The spin of four strongly repelling electrons on an eight-dot piece of the triangular lattice

The dots, with one orbital each, lie on a triangular grid:

 1   2       3
   4   5   6   7
             8

The 11 nearest-neighbour bonds are 1–2, 4–5–6–7–8, 1–4, 2–4, 2–5, 3–6, 3–7 and 6–8. The Hamiltonian is H = −t Σ hᵢⱼ + U Σ nᵢ↑nᵢ↓, where hᵢⱼ = Σσ (c†ᵢσ cⱼσ + h.c.) hops along a bond. Here t = −1, so energies are in units of |t|.

This finite Hubbard model holds four electrons, and E(S) is its lowest energy with total spin S. Which spin does the ground state have at large U, and from which U on can that be proved?

Each U that suffices for the proof is rounded up, and any U up to which a trial state wins is rounded down. Ratios come from the printed numbers.

The one-electron levels are −2, −1.4458, −1 (twice), 0, 0.2032, 2.3703 and 2.8723. The fully polarized state fills the lowest four, for an energy of −5.4458 at any U. Let T be the hopping, P project on states with no doubly occupied dot, and Q = 1 − P. At U = ∞ only PTP is left.

S | multiplets in P | in Q | lowest of T | lowest of PTP
0 | 140 | 196 | −6.8916 | −5.41273
1 | 210 | 168 | −6.4458 | −5.42511
2 | 70 | 0 | −5.4458 | −5.44579

The quintet wins at U = ∞, and since that state feels no repulsion, its energy E* ≈ −5.44579 is an upper bound at every U. For another spin, let γ be the height of PTP above E*, and κ the depth of T below E*, so that Q(H − E*)Q ≥ U − κ. With B = QTP, the Schur complement shows that this spin lies above E* once U > κ + ‖B(PTP − E*)⁻¹B†‖, and more crudely once U > κ + ‖B‖²/γ. For S = 1 the crude value is about 1.0000 + 12.99/0.02068. Keeping all of QHQ gives the exact U at which the spin passes E*. Each value is rounded up and verified (0.2 s in all), and covers every larger U.

S | κ | γ | ‖B‖² | U that suffices: crude | with the resolvent | with all of QHQ
0 | 1.4458 | 0.03306 | 22.01 | 668 | 48.5 | 43.9
1 | 1.0000 | 0.02068 | 12.99 | 630 | 48.1 | 44

So the ground state is a quintet for every U ≥ 44. The crude test asks for 15 times that, and the resolvent for 1.10 times. A trial state with S = 1 beats E* at U = 43.9 and below. Uncertified values of E(S) − E*, for the spins that depend on U, are:

U | S = 0 | S = 1
1 | −0.981 | −0.702
2 | −0.673 | −0.505
5 | −0.222 | −0.226
10 | −0.104 | −0.090
20 | −0.038 | −0.028
50 | 0.004 | 0.003
100 | 0.018 | 0.012

Other electron numbers N < 8 go the same way. Near ties at U = ∞ are left undecided.

N | E* | other S | κ | γ | ‖B‖² | U with the resolvent | with all of QHQ
2 | −3.4458 (S = 1) | 0 | 0.5542 | 0.0431 | 12.00 | 25.4 | 21.4
3 | −4.5664 (S = 1/2) | 3/2 | −0.1206 | 0.1206 | 0.00 | 0 | 0
5 | −5.4458 (S = 5/2) | 1/2 | 2.4458 | 0.0303 | 22.73 | 62.4 | 58
5 | the same | 3/2 | 2.0000 | 0.0107 | 13.28 | 367 | 363
6 | −5.243 (S = 0, 1, 2 or 3, within 0.01) | – | – | – | – | – | –
7 | −2.872 (S = 1/2, 3/2, 5/2 or 7/2, within 0.01) | – | – | – | – | – | –